Inner projections for Hooke's atom

Two electrons in ℝ³ have H = ½(p₁² + p₂² + r₁² + r₂²) + V in oscillator units, with V = 0.3/r at distance r. In atomic units that is ω = 100/9. E is the lowest level with relative angular momentum 0 (a singlet) and an unexcited centre of mass.

Bounds are rounded outwards (lower ones down, upper ones up). Gaps come from the printed numbers.

Write the state as f(r) times the free exp(−r²/4). On f, H = 3 + K + V, and means ⟨…⟩ have the weight r² exp(−r²/2). Here Krᵏ = k rᵏ − k(k + 1) rᵏ⁻², so Kr = −2/r + r and Kr² = −6 + 2r². Its levels are 0, 2, 4, … ⟨Krᵏ⟩ = 0 and ⟨r⟩ = μ = 2√(2/π) ≈ 1.595769 give ⟨r⁻¹⟩ = (1/2)μ, ⟨r²⟩ = 3, ⟨r³⟩ = 4μ, ⟨r⁴⟩ = 15 and ⟨r⁵⟩ = 24μ.

Schwarz's inequality gives V ≥ |g⟩⟨g|/⟨g²/V⟩ for any g. Choosing g = (K − ε)f makes this weaker repulsion solvable: it lifts as many of K's levels above ε as the quadratic form G = ⟨fg⟩ + ⟨g²/V⟩ has negative directions. Try f = 1 + (3/20)r, with Kf = −(3/10)/r + (3/20)r and 1/V = r/0.3:
⟨f²⟩ = ⟨1 + (3/10)r + (9/400)r²⟩ = 1 + (3/10)μ + 27/400 = 427/400 + (3/10)μ
⟨f Kf⟩ = ⟨−(3/10)/r − 9/200 + (3/20)r + (9/400)r²⟩ = −(3/20)μ − 9/200 + (3/20)μ + 27/400 = 9/400
⟨rf²⟩ = ⟨r + (3/10)r² + (9/400)r³⟩ = μ + 9/10 + (9/100)μ = 9/10 + (109/100)μ
⟨rf Kf⟩ = ⟨−3/10 − (9/200)r + (3/20)r² + (9/400)r³⟩ = −3/10 − (9/200)μ + 9/20 + (9/100)μ = 3/20 + (9/200)μ
⟨r(Kf)²⟩ = ⟨(9/100)/r − (9/100)r + (9/400)r³⟩ = (9/200)μ − (9/100)μ + (9/100)μ = (9/200)μ.
So G ≈ 0.26187 − 3.0250ε + 8.7980ε², which is never negative and proves nothing. This f has the exact cusp, so (K + V)f = 9/200 + (3/20)r, with mean 0.23453 and variance 0.00389. Temple's bound with the free level 2 is 0.232.

At ε = 0.232, one level must be lifted:
f = 1 + 0.12r − 0.0099r²
g = −0.24/r − 0.1726 + 0.09216r − 0.0175032r²
⟨fg⟩ ≈ ⟨−0.24/r − 0.2014 + 0.073824r − 0.00473526r² − 0.00301277r³ + 0.000173282r⁴⟩ ≈ −0.30592
⟨g²/V⟩ ≈ ⟨0.192/r + 0.27616 − 0.0481535r − 0.0780403r² + 0.0484519r³ − 0.010754r⁴ + 0.00102121r⁵⟩ ≈ 0.30546.
G ≈ −0.00046 < 0, so E − 3 ≥ 0.232. Bazley's projection on 1, 2, 4, 8 and 16 of K's eigenfunctions gives 0.187, 0.209, 0.221, 0.2270 and 0.2298.

Building f from the first n of 1, r, r², …, with Rayleigh–Ritz in the same, encloses E − 3. Gaps are relative to V's shift of this level, about 0.233.
n | lower | upper | gap | time
2 | 0.2296 | 0.2329 | 1.4% | 8 ms
3 | 0.23240 | 0.23266 | 0.11% | 10 ms
4 | 0.232627 | 0.232651 | 0.010% | 10 ms
6 | 0.23264950 | 0.23264973 | 9.9×10⁻⁵% | 20 ms
8 | 0.2326497201 | 0.2326497225 | 1.0×10⁻⁶% | 30 ms
So 3.2326497201 ≤ E ≤ 3.2326497225.